A strict-correlation bound on the ground state of three electrons hopping on 5 sites of a square lattice

A finite lattice model has three spin-polarized electrons, at most one per site. The sites are A (1,0), B (1,1), C (1,2), D (0,3), E (1,3):

    A
    B
    C
  D E

The Coulomb pair energy 60/r is rounded to w = 60, 42, 30, 27, 20, 19 at squared distances r² = 1, 2, 4, 5, 9, 10. A trap 3r² around C gives the rounded site energies v = A 12, B 3, C 0, D 6, E 3. With n_i counting the particles on site i, the Hamiltonian is Ĥ = T + Σ v_i n_i + W, where W is the total repulsion and T hops with amplitude −t = −5 along the bonds AB, BC, CE, DE. E₀ is its lowest eigenvalue.

Bounds are rounded outwards (lower ones down, upper ones up), and probabilities are rounded down. Gaps come from the printed numbers.

The pair energies are
   B  C  D  E
A 60 30 19 20
B    60 27 30
C       42 60
D          60

Upper bounds. Without hopping, the best configuration (list of occupied sites) is ACD, with repulsion 30 + 19 + 42 = 91 and site energy 18, so E₀ ≤ 109. A trial vector from diagonalizing 10 states gives E₀ ≤ 103.89, with ⟨n⟩ = A 0.97, B 0.08, C 0.85, D 0.93, E 0.17. Gaps are relative to the 5.11 that hopping gains.

Lower bounds. For any potential u, Ĥ = (T + Σ (v_i + u_i) n_i) + (W − Σ u_i n_i). The first part describes free fermions, and is at least the sum of its lowest filled levels, which are rounded down here. The second is classical, and is at least its minimum over the 10 configurations.
1. Take u = 0. The filled levels sum to −6.45 − 0.09 + 5.13 = −1.41. The classical minimum is 91, at ACD. So E₀ ≥ 89.59 (gap 280%).
2. Take u = −v, which leaves bare hopping. The filled levels sum to −8.67 − 5.00 + 0.00 = −13.67. The classical minimum is 91 + 18 = 109, at ACD. So E₀ ≥ 95.33 (gap 168%).
3. Take the mean field of the trial occupations, Σ_{j≠i} w_ij ⟨n_j⟩, rounded and shifted: u = (0, 88, 32, 15, 78). The filled levels sum to 11.67 + 20.57 + 31.11 = 63.35. The classical minimum is 117 − 181 = −64, at BDE. So E₀ ≥ −0.65 (gap 2046%).
4. Maximize over u, which is Kohn–Sham theory with the strictly correlated functional, and round: u = (0, 20, 15, 7, 21). The filled levels sum to 8.68 + 10.62 + 13.56 = 32.86. The classical minimum is 110 − 41 = 69, at ABE (tied with ACD and BDE). So E₀ ≥ 101.86 (gap 40%).

Before u is rounded, mixtures of the free ground states and of the classical minima share one density, A 0.91, B 0.20, C 0.80, D 0.90, E 0.20 (uncertified; rounding makes them total 3.01). The determinant of the filled levels is itself a trial state, with energy at most 105.1. The gap of 2.03 has two sources: the trial vector lies 0.69 above step 4's sum of levels and 1.34 above its classical minimum. Eight of the vector's likeliest configurations are
configuration | repulsion W | Σu | W − Σu above its minimum | probability
ACD | 30 + 19 + 42 = 91 | 22 | 0 | 0.768
ADE | 19 + 20 + 60 = 99 | 28 | 2 | 0.090
ACE | 30 + 20 + 60 = 110 | 36 | 5 | 0.056
ABD | 60 + 19 + 27 = 106 | 27 | 10 | 0.044
BCD | 60 + 27 + 42 = 129 | 42 | 18 | 0.021
ABE | 60 + 20 + 30 = 110 | 41 | 0 | 0.008
BDE | 27 + 30 + 60 = 117 | 48 | 0 | 0.008
BCE | 60 + 30 + 60 = 150 | 56 | 25 | 0.001

Changing the hopping, with u optimized anew and each gap relative to that hopping's gain:
t | E₀ ≥, with u = 0 | E₀ ≥, best u | E₀ ≤ | gap
1 | 96.5 | 108.599 | 108.759 | 66%
3 | 93.7 | 105.90 | 106.97 | 53%
5 | 89.5 | 101.86 | 103.89 | 40%
10 | 77.2 | 89.90 | 93.42 | 23%
30 | 23.5 | 37.69 | 42.30 | 6.9%
100 | −167.4 | −151.32 | −147.19 | 1.6%